Laser alignment of phthalonitrile at 1 GW/cm²

Treat phthalonitrile (SMILES N#Cc1ccccc1C#N) as a rigid rotor with polarizabilities 20.66, 16.9 and 8.15 Å³ along its principal axes of inertia a, b and c (B3LYP/def2-SVPD), in a linearly polarized, nonresonant laser. With no angular momentum about the polarization, a state is a function of the polarization's direction n = (x, y, z) in that frame. In GHz, with L = −i n×∇ on the unit sphere, rounded rotational constants, a coupling of 0.3163 per Å³·GW/cm² and an isotropic shift dropped,

H = 1.96 L_x² + 1.34 L_y² + 0.797 L_z² − 3.96x² − 2.77y².

Ignoring nuclear spin, bound the ground level E, the distance δ to the lowest level that is odd under n → −n, and the alignment ⟨x²⟩. All claims are about this model, not about experiment.

Bounds, including derived ones, are rounded outwards (lower ones down, upper ones up). Percentages come from the printed numbers.

Write X = x², Y = y² and Z = z², so that X + Y + Z = 1. Since ‖(iL_x − w·yz)ψ‖² ≥ 0, L_x² ≥ w(Z − Y) − w²YZ for any real w, and cyclically for the other axes. The choices w = (−0.4005, 0.921, −0.567) give

1.96 L_x² ≥ −0.78498(Z − Y) − 0.31438449YZ,
1.34 L_y² ≥ 1.23414(X − Z) − 1.13664294ZX,
0.797 L_z² ≥ −0.451899(Y − X) − 0.256226733XY,

so H ≥ U ≈ −2.27396X − 2.43692Y − 2.01912Z − 0.31438YZ − 1.13664ZX − 0.25623XY. A quadratic on a triangle is lowest at a corner, or at a stationary point of an edge or of the inside. The corners give −2.27396, −2.43692 and −2.01912, and the stationary points −2.44499 at (0.612, 0, 0.388) and −2.44541 at (0.182, 0.818, 0). Hence E ≥ −2.4455, where the potential alone gives −3.96.

The table shows what each square is worth, with the other w's optimized again. If the w's add to zero, U is the local energy of the exponential of a quadratic form, as in Barta's method. Slack is the distance to the best upper bound below, −2.36941314, relative to the zero-point energy 1.59.

choice | bound | slack
all three free | −2.4455 | 4.8%
sum zero: (−0.387, 0.93, −0.543) | −2.4498 | 5.1%
without 1.96 L_x² | −2.633 | 17%
without 1.34 L_y² | −2.805 | 27%
without 0.797 L_z² | −2.583 | 13%

From above, a constant has energy −6.73/3, so E ≤ −2.2433, too high by 7.9% of the zero-point energy. To converge, keep the spherical harmonics of one parity up to degree J (Ritz's upper bound), and among the rest replace the potential by −3.96. That lowers H and leaves only degree J + 2 coupled, while higher degrees lie above 0.797(J + 4)(J + 5) − 3.96.

J (even, odd) | E | odd level | δ | time
0, 1 | [−2.41, −2.24] | [−0.848, −0.792] | [1.39, 1.62] | 10 ms
2, 3 | [−2.36945, −2.36897] | [−0.841214, −0.841140] | [1.52775, 1.52831] | 10 ms
4, 5 | [−2.36941340, −2.36941314] | [−0.841210441, −0.841210418] | [1.52820, 1.52821] | 10 ms

This passes the three squares at J = 0. Without the laser δ would be 2.137, so it is now 0.72 of that. E is concave in the coefficient 3.96 of −x², with slope −⟨x²⟩. It is at least −2.353311 at 3.92 and −2.385571 at 4, and at most −2.369413 midway. So (−2.353311 + 2.369413)/0.04 ≤ ⟨x²⟩ ≤ (−2.369413 + 2.385571)/0.04, and the a axis of phthalonitrile has 0.4025 ≤ ⟨x²⟩ ≤ 0.4040. The last Ritz state has means (0.403, 0.323, 0.274) for (X, Y, Z), uncertified.

Gaps and ratios use the printed bounds unless stated. Intermediate decimals and uncertified values are each rounded from full precision.